A Delsarte–Yudin test of the 2-element subsets of 12 objects with all antipodes as a ground state of 1/r³ on S¹⁰

N = 132 classical particles lie on the unit sphere in ℝ¹¹, and r is the chord between two. The energy E sums 1/r³ over all 8646 pairs, and E₀ is its minimum. The candidate is the vectors in ℝ¹² with 2 entries 10 and 10 entries −2, normalized, in the hyperplane of zero sum, together with their negatives.

Bounds are rounded outwards (lower ones down, upper ones up). Unlike other decimals, differences from a bound (also as percentages) use its printed value.

Each has squared length 240. Moving j of the positive entries, in C(2, j) C(10, j) ways, lowers the dot product by 144j, so the inner product of the unit vectors is 1 − (3/5)j. The negatives repeat each count with the opposite sign.

With t = x·y = 1 − r²/2, a pair has f(t) = 1/(2 − 2t)^(3/2). The zonal polynomials of S¹⁰ are P₁ = t, P₂ = (11t² − 1)/10, P₃ = (13t³ − 3t)/10, P₄ = (65t⁴ − 26t² + 1)/40, P₅ = (17t⁵ − 10t³ + t)/8, … Decimals are calculated from unrounded values, and then rounded.
t | partners n | f | P₂ | P₃ | P₄ | P₅
−1 | 1 | 0.125 | 1 | −1 | 1 | −1
−2/5 | 20 | 0.2134337 | 19/250 | 23/625 | −187/5000 | 103/12500
−1/5 | 45 | 0.2689572 | −7/125 | 31/625 | 1/625 | −49/3125
1/5 | 45 | 0.4941059 | −7/125 | −31/625 | 1/625 | 49/3125
2/5 | 20 | 0.7607258 | 19/250 | −23/625 | −187/5000 | −103/12500
So E/N = ½ Σ n f = 26.97301. The candidate's structure factors S_k = 1 + Σ n P_k are S₁ = 0, S₂ = 0, S₃ = 0, S₄ = 81/125, S₅ = 0, so it's a 3-design. Any configuration's S_k are sums of squares, and for h = Σ c_k P_k,
2E/N = 132c₀ − h(1) + Σ n (f − h) + Σ_(k≥1) c_k S_k.
A bound needs h ≤ f and c₁, c₂, … ≥ 0.

In an ideal 4-design, the 131 partners would have Σt = −1, Σt² = 11, Σt³ = −1, Σt⁴ = 23/13. Radau quadrature puts them at −1 and the roots of 13t² − 1, that is at −1, −0.2774, 0.2774, with weights 1, 65, 65. Let h touch f nearby. The divided differences of f at −1, −1/4, −1/4, 1/4, 1/4 are
order 0: 0.125, 0.2529822, 0.2529822, 0.5443311, 0.5443311
order 1: 0.170643, 0.3035787, 0.5826977, 1.088662
order 2: 0.1772476, 0.5582381, 1.011929
order 3: 0.3047924, 0.9073816
order 4: 0.4820714
Newton's products expand as
t + 1 = 1 + P₁
(t + 1)(t + 1/4) = 15/44 + (5/4) P₁ + (10/11) P₂
(t + 1)(t + 1/4)² = 35/176 + (165/208) P₁ + (15/11) P₂ + (10/13) P₃
(t + 1)(t + 1/4)²(t − 1/4) = 205/9152 + (175/832) P₁ + (47/88) P₂ + (25/26) P₃ + (8/13) P₄
So h = 0.4274785 + 0.7353821 P₁ + 0.8342301 P₂ + 0.6979858 P₃ + 0.2966593 P₄. The slack f − h = (t + 1)(t + 1/4)²(t − 1/4)² f⁽⁵⁾(ξ)/120 is nonnegative, like every derivative of f. Hence E₀/N ≥ (132c₀ − h(1))/2 ≈ (132 × 0.4274785 − 2.991736)/2, and
26.717 ≤ E₀/N ≤ 26.974.

These bounds differ by 0.257, which is 11% of the 2.34 saved over random positions. Of the slack, 8.3% comes from t = −2/5, 1.6% from t = −1/5, 3.6% from t = 1/5, 48.9% from t = 2/5 and 37.6% from S₄. The candidate is not a ground state: numerical descent reaches a verified E/N ≤ 26.813, which is below the candidate's E/N by 0.160, or 62% of the gap. So 26.717 ≤ E₀/N ≤ 26.813.

Lower degrees give 22.8 (degree 1, contacts at −0.008), 24.7 (degree 2, contacts at −1, 0.077) and 26.55 (degree 3, contacts at −0.333, 0.25).